The best shape of cluster for the spinless t–V model on the square lattice with diagonal bonds at n = 1/2

Spinless fermions move on an infinite two-dimensional lattice. The bond vectors, in the lattice basis, are of two types:
  α (sides): (1,0), (0,1), with t = 1, V = 1.5
  β (diagonals): (1,1), (1,−1), with t = 0.5, V = 0.75
Each site has eight bonds.

  H = Σ_bonds [−t T_ij + V q_i q_j],

with T_ij = c†_i c_j + h.c. and q_i = n_i − ½. There are n = 1/2 fermions per site, and e is the ground-state energy per site.

Which of these clusters of eight sites gives the highest lower bound on e? Sites are named by position, so 10 is the site at (1,0).
  (a) 02 03 04 13 20 22 24 31
  (b) 02 03 10 11 12 23 24 32
  (c) 00 01 02 03 04 12 21 23
  (d) 00 01 02 04 11 13 22 23
  (e) 00 01 02 04 12 13 22 23
  (f) 00 01 02 10 11 12 20 22
  (g) 00 01 02 03 10 11 12 13
  (h) 01 02 10 11 12 13 21 22
  (i) 00 01 02 10 11 12 20 21

Bounds are rounded outwards (lower ones down, upper ones up). Gaps come from the printed numbers.

Averaging a ground state over the lattice's symmetries keeps its energy and gives equivalent terms equal means. So if a cluster operator h has the same total coefficient, for each type of term, as one cell of H − μ Σ q_i, then e = ⟨h⟩, which is at least the lowest level λ of h over all sectors of particle number. Each bound has its own best μ, and a cluster's means refer to a mixture of the lowest states of h with the right density. A cell has two α bonds and two β bonds, so with the sites numbered as listed, equal weights are:
cluster | bonds | shape | weight of a bond (α, β) | of a site
(a) | α 12 23 24, β 14 34 46 47 58 68 | two triangles, four dangling sites | 2/3, 1/3 | 1/8
(b) | α 12 15 34 45 67, β 14 25 56 68 | two triangles, four dangling sites | 2/5, 1/2 | 1/8
(c) | α 12 23 34 36 45, β 26 46 67 68 | two triangles, four dangling sites | 2/5, 1/2 | 1/8
(d) | α 12 23 25 68 78, β 15 35 36 46 57 67 | three triangles, 4-ring, one dangling site | 2/5, 1/3 | 1/8
(e) | α 12 23 35 56 57 68 78, β 25 36 46 58 67 | six triangles, two dangling sites | 2/7, 2/5 | 1/8
(f) | α 12 14 23 25 36 45 47 56 68, β 15 24 26 35 57 58 | ten triangles | 2/9, 1/3 | 1/8
(g) | α 12 15 23 26 34 37 48 56 67 78, β 16 25 27 36 38 47 | twelve triangles | 1/5, 1/3 | 1/8
(h) | α 12 14 25 34 45 47 56 58 78, β 13 15 24 26 37 48 57 68 | twelve triangles | 2/9, 1/4 | 1/8
(i) | α 12 14 23 25 36 45 47 56 58 78, β 15 24 26 35 48 57 68 | 13 triangles | 1/5, 2/7 | 1/8

Upper bounds come from trial states. Uncorrelated sites, filled at random, have energy 0. A Hartree–Fock state with about equal densities on all sites gives e ≤ −0.9766. Separate strips holding 17/20 of the bonds, in matrix-product states of bond dimension 120, give e ≤ −0.9558. A gap is the distance from a lower bound to −0.9766, relative to the energy 0.9766 gained over the uncorrelated sites.

Each bound is at its best μ. N lists the particle numbers in one optimal mixture, with uncertified probabilities.
cluster | equal weights | optimized weights | gap | N | seconds
(a) | −2.0156 | −1.6951 | 74% | 2 (0.04), 3 (0.30), 4 (0.28), 5 (0.37), 6 (0.01) | 0.3
(b) | −2.1521 | −1.6952 | 74% | 2 (0.01), 3 (0.53), 4 (0.01), 5 (0.36), 6 (0.09) | 0.4
(c) | −2.0498 | −1.6621 | 70% | 3 (0.33), 4 (0.34), 5 (0.33) | 0.2
(d) | −1.9833 | −1.6961 | 74% | 3 (0.06), 4 (0.88), 5 (0.06) | 0.3
(e) | −1.7553 | −1.3174 | 35% | 2 (0.01), 3 (0.13), 4 (0.73), 5 (0.12), 6 (0.01) | 0.5
(f) | −1.5393 | −1.2469 | 28% | 3 (0.13), 4 (0.74), 5 (0.13) | 0.2
(g) | −1.3098 | −1.2106 | 24% | 4 | 0.2
(h) | −1.4346 | −1.2263 | 26% | 3 (0.06), 4 (0.88), 5 (0.06) | 0.2
(i) | −1.3654 | −1.2005 | 23% | 3 (0.147), 4 (0.707), 5 (0.146) | 0.3

Cluster (i) is best after optimization, while with equal weights (g) is best. Reweighting helps (b) most, by 0.4569.

The weights of (d), at μ = 1.52, round to
  h = −0.69 T_12 − 0.7 T_23 − 0.58 T_25 − 0.01 T_68 − 0.02 T_78 − 0.41 T_15 − 0.43 T_35 − 0.05 T_36 − 0.08 T_57 − 0.03 T_67 + 0.39 q_1 q_2 + 0.55 q_2 q_3 + 1.61 q_2 q_5 + 0.24 q_6 q_8 + 0.21 q_7 q_8 + 0.52 q_1 q_5 + 0.68 q_3 q_5 + 0.04 q_3 q_6 + 0.06 q_5 q_7 + 0.2 q_6 q_7 − 0.08 q_1 − 0.69 q_2 − 0.07 q_3 − 0.67 q_5 − 0.01 q_6 + 0.01 q_7 − 0.01 q_8.
With 0, 1, 2, … fermions the lowest levels are about 1.88, −1.23, −1.52, −1.699, −1.699, −1.696, −1.50, −1.15, 0.36. The proved minimum gives e ≥ −1.6990. A separate certificate, not shown, has less rounded coefficients, and its own minimum over all particle numbers gives −1.6961.

The weights of (g), at μ = 1.23, round to
  h = −0.74(T_12 + T_34 + T_56 + T_78)/4 − 0.27(T_15 + T_48)/2 − 0.36(T_23 + T_67)/2 − 0.63(T_26 + T_37)/2 − 0.73(T_16 + T_25 + T_38 + T_47)/4 − 0.27(T_27 + T_36)/2 + 0.83(q_1 q_2 + q_3 q_4 + q_5 q_6 + q_7 q_8)/4 − 0.12(q_1 q_5 + q_4 q_8)/2 + 1.21(q_2 q_3 + q_6 q_7)/2 + 1.08(q_2 q_6 + q_3 q_7)/2 + 0.48(q_1 q_6 + q_2 q_5 + q_3 q_8 + q_4 q_7)/4 + 1.02(q_2 q_7 + q_3 q_6)/2 − 0.37(q_1 + q_4 + q_5 + q_8)/4 − 0.86(q_2 + q_3 + q_6 + q_7)/4.
The levels are about 1.74, −0.18, −1.11, −1.211, −1.213, −1.211, −1.12, −0.63, 0.51. The proved minimum gives e ≥ −1.2131. A separate certificate with less rounded coefficients gives −1.2106.

For (i), at μ = 1.58, h is the sum over rows of the coefficient times the average of the operators.
operators | equal share | mean at equal shares (uncertified) | optimized coefficient, rounded
T_ij on α bonds, total −2:
  T_12, T_14 | 1/5 | 0.50 | −0.2
  T_23, T_47 | 1/5 | 0.66 | −0.38
  T_25, T_45 | 1/5 | 0.21 | −0.62
  T_36, T_78 | 1/5 | 0.32 | −0.37
  T_56, T_58 | 1/5 | 0.58 | −0.43
T_ij on β bonds, total −1:
  T_15 | 1/7 | 0.32 | −0.11
  T_24 | 1/7 | 0.25 | −0.13
  T_26, T_48 | 2/7 | 0.14 | −0.35
  T_35, T_57 | 2/7 | 0.02 | −0.38
  T_68 | 1/7 | 0.54 | −0.03
q_i q_j on α bonds, total 3:
  q_1 q_2, q_1 q_4 | 1/5 | −0.09 | 0.43
  q_2 q_3, q_4 q_7 | 1/5 | −0.14 | 0.25
  q_2 q_5, q_4 q_5 | 1/5 | 0.01 | 1.34
  q_3 q_6, q_7 q_8 | 1/5 | −0.06 | 0.09
  q_5 q_6, q_5 q_8 | 1/5 | −0.08 | 0.89
q_i q_j on β bonds, total 1.5:
  q_1 q_5 | 1/7 | −0.05 | 0.4
  q_2 q_4 | 1/7 | −0.01 | 0.22
  q_2 q_6, q_4 q_8 | 2/7 | 0.004 | 0.25
  q_3 q_5, q_5 q_7 | 2/7 | −0.02 | 0.55
  q_6 q_8 | 1/7 | −0.07 | 0.08
q_i, total −1.58:
  q_1 | 1/8 | 0.12 | −0.07
  q_2, q_4 | 1/4 | −0.11 | −0.49
  q_3, q_7 | 1/4 | 0.17 | −0.26
  q_5 | 1/8 | −0.18 | −0.46
  q_6, q_8 | 1/4 | −0.02 | −0.3
The levels are about 1.91, −0.44, −1.00, −1.199, −1.207, −1.205, −1.173, −1.04, 0.33. The proved minimum gives e ≥ −1.2066. A separate certificate with less rounded coefficients gives −1.2005. Equal weights let ⟨T_68⟩ exceed ⟨T_35⟩ by 0.52, and the optimum brings both to about 0.11.

The gap 0.2239 of (i) splits among the terms of H by the difference of their uncertified means:
term | coefficient per site | mean in the bound | in the best trial state | part of the gap
T_ij on α bonds | −2 | 0.4368 | 0.3915 | 0.091
T_ij on β bonds | −1 | 0.1060 | 0.0765 | 0.030
q_i q_j on α bonds | 3 | −0.0761 | −0.0383 | 0.113
q_i q_j on β bonds | 1.5 | 0.0050 | −0.0015 | −0.010

Two shapes can share H, each adding its own λ. Pairing (i) with (g) gives −1.1959, and pairing it with (a), (b), (c), (d), (e), (f) or (h) gains nothing at this precision.

Result: −1.1959 ≤ e ≤ −0.9766, a gap of 22%. The lower bound comes from pairing (i) with (g), by a separate certificate that is not shown.

With V tripled, the optimized bounds become (a) −2.4219, (b) −2.4110, (c) −2.3699, (d) −2.4245, (e) −1.9715, (f) −1.8105, (g) −1.7780, (h) −1.7375 and (i) −1.7094, so the lead is unchanged.